Quenched free energy of a disordered three-leg Ising ladder

Ising spins ± sit on an infinite three-leg ladder. A step adds a row of three, with weight x for each equal pair along a leg, u if its first two spins are equal and v if its last two are. Steps are independently of type A with (u, v) = (4, 1), B with (u, v) = (1, 4) or C with (u, v) = (1, 1), with probabilities 1/2, 1/4 and 1/4, and x = 2 throughout. Bound γ = lim ⟨ln Z⟩/N = −βf per step.

Bounds are rounded outwards (lower ones down, upper ones up), and the gaps between them come from the printed numbers.

The state is the last row up to reversal of all spins, +++, ++−, +−− or +−+. From the old state (row) to the new (column), the transfer matrices are A = [36 24 6 6; 24 36 6 6; 24 24 9 6; 24 24 6 9], B = [36 6 24 6; 24 9 24 6; 24 6 36 6; 24 6 24 9] and C = [9 6 6 6; 6 9 6 6; 6 6 9 6; 6 6 6 9].

By Jensen, averaging Z itself bounds γ from above: (1/2)A + (1/4)B + (1/4)C = [117 60 42 24; 78 90 42 24; 78 60 63 24; 78 60 42 36]/4 has the characteristic polynomial 32λ⁴ − 2448λ³ + 36990λ² − 195993λ + 331695 and top eigenvalue 58.4699, so γ ≤ 4.0686. Multiplying each type's matrix by some c > 0 only adds ⟨ln c⟩ to γ, but can improve this annealed bound (Morita). Annealing shifts the types' frequencies to 0.596, 0.291 and 0.113, and c = (2, 2, 5) counters that. It gives [261 138 102 66; 174 207 102 66; 174 138 153 66; 174 138 102 99]/4, with eigenvalue 136.8713, and subtracting (1/2) ln 2 + (1/4) ln 2 + (1/4) ln 5 leaves γ ≤ 3.9969. Such weights on runs of 2 and 3 steps give 3.9965724 and 3.9965715. From below, ln Z is convex in the entries' logarithms, so each entry may be replaced by its geometric mean: [25.4558 12 8.48528 6; 16.9706 18 8.48528 6; 16.9706 12 12.7279 6; 16.9706 12 8.48528 9] has eigenvalue 49.7651, and γ ≥ 3.9073.

End the product of matrices with the column e = (1, 1, 1, 1), which doesn't change γ. A step M after the k steps W multiplies Z by a weighted mean of the ratios of WMe's components to We's, whatever came earlier. So the mean logarithms of the least and greatest ratio bound γ.
k = 0: Ae = (72, 72, 63, 63): 63 to 72; Be = (72, 63, 72, 63): 63 to 72; Ce = (27, 27, 27, 27): 27. So (3/4) ln 63 + (1/4) ln 27 ≤ γ ≤ (3/4) ln 72 + (1/4) ln 27, or 3.931 ≤ γ ≤ 4.032.
k = 1: AAe = (5076, 5076, 4401, 4401): 489/7 to 141/2; ABe = (4914, 4806, 4266, 4239): 267/4 to 273/4; ACe = (1944, 1944, 1701, 1701): 27; BAe = (4914, 4266, 4806, 4239): 267/4 to 273/4; BBe = (5076, 4401, 5076, 4401): 489/7 to 141/2; BCe = (1944, 1701, 1944, 1701): 27; CAe = (1836, 1836, 1809, 1809): 67 to 68; CBe = (1836, 1809, 1836, 1809): 67 to 68; CCe = (729, 729, 729, 729): 27. So 3.989 ≤ γ ≤ 4.001.

Gaps are relative to the plain annealed bound's excess over the last row's midpoint, 0.0720.
k | sequences | γ ≥ | γ ≤ | gap | time
1 | 9 | 3.989 | 4.001 | 17% | <0.01 s
2 | 27 | 3.9957 | 3.9972 | 2.1% | <0.01 s
3 | 81 | 3.99648 | 3.99665 | 0.24% | <0.01 s
4 | 243 | 3.996560 | 3.996582 | 0.031% | <0.01 s
5 | 729 | 3.9965699 | 3.9965728 | 0.0040% | <0.01 s
6 | 2,187 | 3.99657124 | 3.99657164 | 0.00056% | 0.01 s

The periodic chain ABCA grows at 3.9930 per step, below γ. Long pure stretches, with eigenvalues (75 + 3√481)/2, (75 + 3√481)/2 and 27, give 4.0146, above γ.